A one-dimensional mixture of three Bose gases and one Fermi gas with contact repulsion

Spinless particles fill an infinite line, with ħ = 1, total density 1 and pair potentials λc δ(x − x′). We bound the ground-state energy per particle, E, at λ = 0.05, 0.2, 0.5 and 5.

Species | Density | Mass | c with A | c with B | c with C | c with D
A (boson) | 0.2 | 1 | 4 | 2 | 3 | 0
B (boson) | 0.2 | 2 | 2 | 8 | 2 | 8
C (boson) | 0.4 | 1 | 3 | 2 | 4 | 1
D (fermion) | 0.2 | 2 | 0 | 8 | 1 | –

Bounds on E and e(γ) are rounded outwards (lower ones down, upper ones up). Gaps come from the printed numbers.

A Lieb–Liniger gas of density n, inverse mass μ and coupling g has the energy density μn³e(γ)/2, with γ = g/(μn). Here e rises from γ at weak coupling to π²/3, and is enclosed from its integral equation, at the unrounded γ. The lowest state of any symmetry is bosonic, so this is a lower bound for any set of species that share μ and g. Split H into such pieces, where the μ's of those that hold a species add to at most its 1/mass, and the g's of those that hold a pair to at most its λc. The pieces' energies add to a lower bound. Like fermions never meet, so their coupling counts as ∞.

λ | Piece | n | μ | g | γ | e(γ) ≥ | Energy
0.05 | ABC | 0.8 | 0.16 | 0.05 | 0.391 | 0.2968 | 0.01216
0.05 | BCD | 0.8 | 0.087 | 0.05 | 0.718 | 0.4929 | 0.01098
0.05 | AB | 0.4 | 0.074 | 0.049 | 1.66 | 0.9239 | 0.00219
0.05 | AC | 0.6 | 0.753 | 0.1 | 0.221 | 0.1803 | 0.01466
0.05 | BD | 0.4 | 0.179 | 0.251 | 3.51 | 1.476 | 0.00845
0.05 | A | 0.2 | 0.013 | 0.001 | 0.385 | 0.2928 | 0.00002
0.05 | D | 0.2 | 0.234 | ∞ | ∞ | 3.289 | 0.00308
So E ≥ 0.0515. Unused coupling: AB 0.001, BD 0.099.
0.2 | ABC | 0.8 | 0.16 | 0.2 | 1.56 | 0.8874 | 0.0363
0.2 | BCD | 0.8 | 0.14 | 0.2 | 1.79 | 0.9733 | 0.0349
0.2 | AC | 0.6 | 0.694 | 0.4 | 0.961 | 0.6197 | 0.0464
0.2 | BD | 0.4 | 0.194 | 1.2 | 15.5 | 2.589 | 0.0161
0.2 | A | 0.2 | 0.146 | 0.2 | 6.85 | 2.025 | 0.0012
0.2 | D | 0.2 | 0.166 | ∞ | ∞ | 3.289 | 0.0022
So E ≥ 0.137. Unused coupling: AB 0.2, BD 0.2.
0.5 | ABC | 0.8 | 0.21 | 0.5 | 2.98 | 1.345 | 0.0723
0.5 | BCD | 0.8 | 0.2 | 0.5 | 3.13 | 1.384 | 0.0709
0.5 | AC | 0.6 | 0.584 | 1 | 2.85 | 1.312 | 0.0828
0.5 | BD | 0.4 | 0.084 | 3 | 89.3 | 3.147 | 0.0085
0.5 | A | 0.2 | 0.206 | 0.5 | 12.1 | 2.442 | 0.0020
0.5 | D | 0.2 | 0.216 | ∞ | ∞ | 3.289 | 0.0028
So E ≥ 0.239. Unused coupling: AB 0.5, BD 0.5.
5 | ABC | 0.8 | 0.26 | 5 | 24.0 | 2.807 | 0.1868
5 | BCD | 0.8 | 0.24 | 5 | 26.0 | 2.839 | 0.1744
5 | AC | 0.6 | 0.5 | 10 | 33.3 | 2.929 | 0.1582
5 | A | 0.2 | 0.24 | 5 | 104 | 3.167 | 0.0030
5 | D | 0.2 | 0.26 | ∞ | ∞ | 3.289 | 0.0034
So E ≥ 0.525. Unused coupling: AB 5, BB 30, BD 35.

From above, a group of species shares one Lieb–Liniger wavefunction, with μ averaged over its particles and g over its pairs. Groups that overlap are independent, and add the mean field λc n n′ for each two of their species. Separate domains divide the line; n is then the density inside one, and its energy is weighted by its share.

λ | Group | Domain (share) | n | μ | g | γ | e(γ) ≤ | Energy
0.05 | AC | 1 (1) | 0.6 | 1 | 8/45 | 0.296 | 0.2336 | 0.02523
0.05 | B | 1 (1) | 0.2 | 0.5 | 0.4 | 4.00 | 1.585 | 0.00317
0.05 | D | 1 (1) | 0.2 | 0.5 | ∞ | ∞ | 3.290 | 0.00658
Mean field adds 0.03200, so E ≤ 0.0670.
0.2 | A | 1 (0.41) | 20/41 | 1 | 0.8 | 1.64 | 0.9182 | 0.0218
0.2 | D | 1 (0.41) | 20/41 | 0.5 | ∞ | ∞ | 3.290 | 0.0391
0.2 | B | 2 (0.59) | 20/59 | 0.5 | 1.6 | 9.44 | 2.270 | 0.0130
0.2 | C | 2 (0.59) | 40/59 | 1 | 0.8 | 1.18 | 0.7243 | 0.0666
Mean field adds 0.0542, so E ≤ 0.195.
0.5 | A | 1 (0.36) | 5/9 | 1 | 2 | 3.60 | 1.499 | 0.0463
0.5 | D | 1 (0.36) | 5/9 | 0.5 | ∞ | ∞ | 3.290 | 0.0508
0.5 | B | 2 (0.64) | 5/16 | 0.5 | 4 | 25.6 | 2.834 | 0.0138
0.5 | C | 2 (0.64) | 0.625 | 1 | 2 | 3.20 | 1.404 | 0.1097
Mean field adds 0.1250, so E ≤ 0.346.
5 | A | 1 (0.29) | 20/29 | 1 | 20 | 29.0 | 2.882 | 0.1371
5 | D | 1 (0.29) | 20/29 | 0.5 | ∞ | ∞ | 3.290 | 0.0782
5 | B | 2 (0.21) | 20/21 | 0.5 | 40 | 84.0 | 3.139 | 0.1424
5 | C | 3 (0.5) | 0.8 | 1 | 20 | 25.0 | 2.824 | 0.3615
So E ≤ 0.720.

Method | λ = 0.05 | λ = 0.2 | λ = 0.5 | λ = 5
E ≥, pieces of one species (0.04 s per λ) | 0.0240 | 0.051 | 0.078 | 0.123
E ≥, pieces of up to two species (0.09 s) | 0.0443 | 0.117 | 0.194 | 0.365
E ≥, pieces of up to three species (0.1 s) | 0.0515 | 0.137 | 0.239 | 0.525
E ≥, pieces of up to four species (0.1 s) | 0.0515 | 0.137 | 0.239 | 0.525
E ≤, all independent | 0.0681 | 0.228 | 0.519 | 4.524
E ≤, one group | 1.3160 | 1.316 | 1.316 | 1.316
E ≤, all apart | 0.1445 | 0.344 | 0.567 | 1.122
E ≤, best grouping | 0.0670 | 0.195 | 0.346 | 0.720
best gap/upper bound | 23% | 30% | 31% | 27%